Order of two Bloch levels at Γ in a hexagonal lattice with space group P3̄1m

A particle in the infinite continuum has H = −∇² + V, with

V = 0.1 C₁ + 0.1 C₂ + 0.05 C₃
C₁ = cos x + cos y + cos(x − y)
C₂ = cos 2z
C₃ = cos(2x − y − z) + cos(x − 2y + z) + cos(x + y + z)

The coordinates are the phases bᵢ·r of the cell's reciprocal basis, so ∇² = ∂x² + ∂x∂y + ∂y² + 0.25∂z², with energies in units of ħ²b₁²/2m. Reciprocal vectors G = (h, j, l) have integer entries, and |G|² = h² + hj + j² + 0.25l².

At Bloch vector k = (0, 0, 0), sector A is even under (x, y, z) → (−x, −x + y, z) and (−x + y, y, −z). Sector B is even under (−x, −x + y, z), and odd under (−x + y, y, −z). Bound their lowest levels, E_A and E_B, and Δ = E_B − E_A.

Bounds and percentage ranges are rounded outwards (lower limits down, upper ones up), and each term in a sum's upper bound is rounded up. Percentages, and bounds on Δ for this V, come from the printed numbers.

Term by term V ≥ −(0.1×3 + 0.1×1 + 0.05×3) = −0.55, and subdividing the cell proves V ≥ v = −0.279.

Sector A has symmetrized waves of kinetic energy 0, 0.25, 1, …, of which four are needed.

function | kinetic energy t | mean square
f₁ = 1 | 0 | 1
f₂ = cos x + cos y + cos(x − y) | 1 | 3/2
f₃ = cos 2z | 1 | 1/2
f₄ = cos(2x − y − z) + cos(x − 2y + z) + cos(x + y + z) | 3.25 | 3/2

C₁f₁ = f₂
C₂f₁ = f₃
C₃f₁ = f₄
Vf₁ = 0.1 f₂ + 0.1 f₃ + 0.05 f₄

So f₁ has energy θ = 0, and squared couplings (after normalization) w₂ = 0.1²×(3/2) = 0.015, w₃ = 0.1²/2 = 0.005 and w₄ = 0.05²×(3/2) = 0.00375. W = V − v is nonnegative with mean 0.279 in f₁, so Cauchy–Schwarz gives W ≥ |Wf₁⟩⟨Wf₁|/⟨f₁, Wf₁⟩ (Aronszajn). This rank-one term lifts the lowest level of −∇² + v from −0.279 to at least E, for any E between that and the next level, −0.029, at which Σ w/(t + v − E) ≤ 0.279²/(E + 0.279) − 0.279. At E = −0.03 the left side is 0.02/0.751 + 0.00375/3.001 ≤ 0.0267 + 0.0013 = 0.0280 and the right is at least 0.0336, so E_A ≥ −0.03. V averages 0.1 in f₂, so f₁ + u f₂ has energy (0.3 u + 1.65 u²)/(1 + 1.5 u²), and u = −0.09 gives E_A ≤ −0.013.

Sector B starts at t = 0.25, 1, 1.25, …, of which five are needed.

function | t | mean square
g₁ = sin z | 0.25 | 1/2
g₂ = [cos x + cos y + cos(x − y)] sin z | 1.25 | 3/4
g₃ = sin 3z | 2.25 | 1/2
g₄ = sin(2x − y) − sin(x − 2y) − sin(x + y) | 3 | 3/2
g₅ = sin(2x − y − 2z) − sin(x − 2y + 2z) − sin(x + y + 2z) | 4 | 3/2

C₁g₁ = g₂
C₂g₁ = −(1/2) g₁ + (1/2) g₃
C₃g₁ = (1/2) g₄ − (1/2) g₅
Vg₁ = −0.05 g₁ + 0.1 g₂ + 0.05 g₃ + 0.025 g₄ − 0.025 g₅

Here θ = 0.25 − 0.05 = 0.2, and w₂ = 0.1²×(3/2) = 0.015, w₃ = 0.05² = 0.0025, w₄ = 0.025²×3 = 0.001875 and w₅ = 0.025²×3 = 0.001875. Now W has mean 0.229, and E = 0.18 lies between −0.029 and 0.721. The sum is 0.015/0.791 + 0.0025/1.791 + 0.001875/2.541 + 0.001875/3.541 ≤ 0.0190 + 0.0014 + 0.0008 + 0.0006 = 0.0218, against 0.229²/0.209 − 0.229 ≥ 0.0219, so E_B ≥ 0.18. V averages 0.05 in g₂, so g₁ + u g₂ has energy (0.2 + 0.3 u + 1.95 u²)/(1 + 1.5 u²), and u = −0.09 gives E_B ≤ 0.187.

So far 0.193 ≤ Δ ≤ 0.217, which already puts A lower. Now let P project on a sector's n functions of least kinetic energy, listed above or not. Ritz's upper bound ignores the rest. Schur's lower bound keeps the couplings to them, but lowers V to −0.279 among them. Aronszajn's lowers W = V + 0.279 ≥ 0 to WP(PWP)⁻¹PW, and also bounds the second level, which Temple's inequality needs.

sector | n | Ritz (upper) | Schur | Aronszajn | Temple | (upper − best lower)/splitting | time
A | 1 | 0.000 | −0.030 | −0.030 | no bound | 15% | 3 ms
A | 4 | −0.0183 | −0.0198 | −0.0198 | −0.0325 | 0.74% | 4 ms
A | 11 | −0.019636 | −0.019660 | −0.019659 | −0.019980 | 0.011% | 4 ms
A | 25 | −0.0196538 | −0.0196578 | −0.0196578 | −0.0197449 | 0.0020% | 5 ms
B | 1 | 0.200 | 0.178 | 0.180 | 0.159 | 9.8% | 4 ms
B | 3 | 0.1866 | 0.1838 | 0.1838 | 0.1784 | 1.4% | 4 ms
B | 9 | 0.18462 | 0.18405 | 0.18406 | 0.18212 | 0.27% | 4 ms
B | 22 | 0.1840950 | 0.1840931 | 0.1840931 | 0.1840776 | 0.00093% | 5 ms

Hence 0.2037469 ≤ Δ ≤ 0.2037528, and A is lower. Among all the levels at this k (uncertified), E_A is band 1 and E_B is band 2.

First-order perturbation theory gives Δ = 0.2. Second order gives 0 − 0.02/1 − 0.00375/3.25 ≈ −0.021154 for A, which is provably too low, by 0.73% to 0.74% of |Δ|. For B it gives 0.2 − 0.015/1 − 0.0025/2 − 0.001875/2.75 − 0.001875/3.75 ≈ 0.182568, which is provably too low, by about 0.75% of |Δ|.

With λV in place of V, the two unrounded second-order sums predict Δ ≈ 0.25 − 0.05 λ + 0.003722 λ².

λ | predicted | certified Δ
−1 | 0.304 | [0.303, 0.304]
0.25 | 0.238 | [0.237, 0.238]
0.5 | 0.226 | [0.225, 0.226]
1 | 0.204 | [0.203, 0.204]
2 | 0.165 | [0.165, 0.166]
4 | 0.110 | [0.108, 0.109]